Two qubits with ZZ coupling, and two modes with anisotropic and bond coupling

With Pauli matrices X, Y, Z and untruncated oscillators a and b, in units of a's quantum,
H = 0.25(Z₁ + Z₂) + 0.5Z₁Z₂ + a†a + 1.5b†b + [(0.4X₁ + 0.2iY₁)a† + h.c.] + 0.6Z₁Z₂(b + b†).
Bound the ground energy E from below, by sums of squares and by constraints on the ground state's moments.

Bounds are rounded outwards (lower ones down, upper ones up). Gaps and percentages come from the printed numbers, unless stated otherwise.

H is real and commutes with Z₂ and Z₁(−1)^(a†a). A Ritz state with up to 6 quanta gives E ≤ −0.85256583, which is S ≈ 0.353 below the uncoupled level at −0.500. Dropping the squares A†A with A = 0.4X₁ + 0.2iY₁ + a and 1.5A†A with A = 0.4Z₁Z₂ + b leaves −0.44 + 0.41Z₁ + 0.25Z₂ + 0.5Z₁Z₂, so E ≥ −1.1000, a gap of 0.70 S.

Any other squares A†A may be dropped too, if what remains acts on the qubits alone. Letting A combine a, a†, b, b† and qubit operators of the same symmetry gives −0.8883, closing 86% of that gap. Further terms in A, the best pair first, with the runners-up in brackets:
iY₁Z₂b and iY₁Z₂b†: −0.8677, 94% closed (in their place, the pair with iY₁Z₂a would reach about −0.8677 and that with iY₁b −0.8678).
Z₁a and Z₁a†: −0.8581, 98% closed (in their place, the pair with Z₁Z₂a would reach about −0.8581 and that with X₁b −0.8589).
X₁b and X₁b†: −0.85288, 99.9% closed (in their place, the pair with X₁Z₂b would reach about −0.85338 and that with Z₂a −0.85806).

Pruned and rounded, such a certificate is H = R + Σ Qᵢⱼvᵢ†vⱼ, with Q positive semidefinite and given by its lower triangle:
v = (X₁, iY₁, X₁Z₂, iY₁Z₂, a, a†, iY₁Z₂b, iY₁Z₂b†),
Q = [0.432; −0.058, 0.103; 0.069, −0.09, 0.086; −0.148, 0.074, −0.079, 0.134; 0.273, 0.129, −0.069, −0.086, 0.928; 0.127, −0.071, 0.069, −0.086, 0, 0.072; −0.564, 0.006, 0, −0.017, −0.006, −0.093, 1.488; −0.036, −0.006, 0, 0.017, −0.093, −0.006, 0, 0.011].
v = (b),
Q = [0.001].
Expanding reproduces H's terms with oscillators, for example:
X₁a: 0.273 + 0.127 = 0.4
iY₁a: −0.129 − 0.071 = −0.2
Z₁Z₂b: 0.564 + 0.036 = 0.6
a†a: 0.928 + 0.072 = 1
b†b: 1.488 + 0.011 + 0.001 = 1.5
b: −0.017 + 0.017 = 0
Z₂b: 0.006 − 0.006 = 0
X₁Z₂a: −0.069 + 0.069 = 0
iY₁Z₂a: 0.086 − 0.086 = 0
iY₁Z₂ab: 0.093 − 0.093 = 0
What remains is R = −0.838 − 0.024Z₁ − 0.036Z₂ + 0.024Z₁Z₂, whose lowest eigenvalue gives E ≥ −0.874. This short version closes 91% of the first gap.

Allowing every A that is linear in the oscillators is the same as minimizing ⟨H⟩ over moments of degree 2 with all ⟨A†A⟩ ≥ 0, and gives −0.85288. An eigenstate also has ⟨[H, O]⟩ = 0, which that optimum violates. Of the most violated cases, these four gain most, with shares from unrounded bounds:
[H, Z₁b] = −0.6Z₂ − 1.5Z₁b + 0.4(X₁ab − X₁a†b) − 0.8i(Y₁ab + Y₁a†b) has the mean 0.0033. Imposed alone, it closes 1.8% of what is left.
[H, Z₁Z₂b] = −0.6 − 1.5Z₁Z₂b + 0.4(X₁Z₂ab − X₁Z₂a†b) − 0.8i(Y₁Z₂ab + Y₁Z₂a†b) has the mean 0.0033. Imposed alone, it closes 1.8% of what is left.
[H, iY₁a] = 0.2 − 0.4Z₁ + 0.5X₁a − iY₁a + X₁Z₂a − 0.8(Z₁a² + Z₁a†a) + 1.2(X₁Z₂ab + X₁Z₂b†a) has the mean 0.0019. Imposed alone, it closes under 1% of what is left.
[H, iY₁Z₂a] = 0.2Z₂ − 0.4Z₁Z₂ + X₁a + 0.5X₁Z₂a − iY₁Z₂a + 1.2(X₁ab + X₁b†a) − 0.8(Z₁Z₂a² + Z₁Z₂a†a) has the mean 0.0019. Imposed alone, it closes under 1% of what is left.
A ground state has ⟨O†[H, O]⟩ ≥ 0 as well, since O cannot lower its energy. The cases that limit the fourth moments are
O = a²: ⟨0.8X₁a†²a + 0.4iY₁a†²a + 2a†²a²⟩ ≤ 0.
O = ab: ⟨0.4X₁a†b†b + 0.2iY₁a†b†b + 0.6Z₁Z₂a†b†a + 2.5a†b†ab⟩ ≤ 0.
O = b²: ⟨1.2Z₁Z₂b†²b + 3b†²b²⟩ ≤ 0.

In the table O runs over the products whose commutator fits the degree, and ⟨Oᵢ†[H, Oⱼ]⟩ is a positive matrix.
constraints | moments | lower bound | gap/S | time
degree 2: squares | 35 | −0.85288 | 8.9e-4 | 20 ms
and [H, O] | 35 | −0.85284 | 7.8e-4 | 20 ms
and O†[H, O] | 35 | −0.85284 | 7.8e-4 | 50 ms
degree 4: squares alone | 151 | −0.85288 | 8.9e-4 | 0.2 s
and O†[H, O] for O = a², ab, b² | 151 | −0.8525702 | 1.2e-5 | 0.1 s
and [H, O] | 151 | −0.8525687 | 8.1e-6 | 0.1 s
and O†[H, O] | 151 | −0.85256619* | 1.0e-6 | 0.3 s
*Proved, but the solver was too inaccurate to tell whether these constraints give more.
Squares of degree 4 alone gain nothing, as their quartic terms cannot cancel. The solver's residuals are bounded with the ground state's ‖aᵏψ‖ ≤ 0.6ᵏ and ‖bᵏψ‖ ≤ 0.4ᵏ, which follow from taking those powers for O. Maximizing ⟨H⟩ under the last row's constraints gives E ≤ −0.8525655 with no trial state.

With ⟨H⟩ held below the Ritz bound, the sixth row encloses these moments of the equal mixture of ground states:
moment | first row's optimum (uncertified) | proved
⟨Z₁⟩ | −0.926 | [−0.9266, −0.9264]
⟨Z₂⟩ | 1.000 | [0.9999, 1.0000]
⟨Z₁Z₂⟩ | −0.926 | [−0.9266, −0.9265]
⟨X₁a⟩ | −0.190 | [−0.1893, −0.1892]
⟨iY₁a⟩ | 0.174 | [0.1743, 0.1744]
⟨Z₁Z₂b⟩ | −0.363 | [−0.3624, −0.3623]
⟨a²⟩ | 0.041 | [0.0408, 0.0409]
⟨a†a⟩ | 0.039 | [0.0383, 0.0384]
⟨b†b⟩ | 0.140 | [0.1399, 0.1400]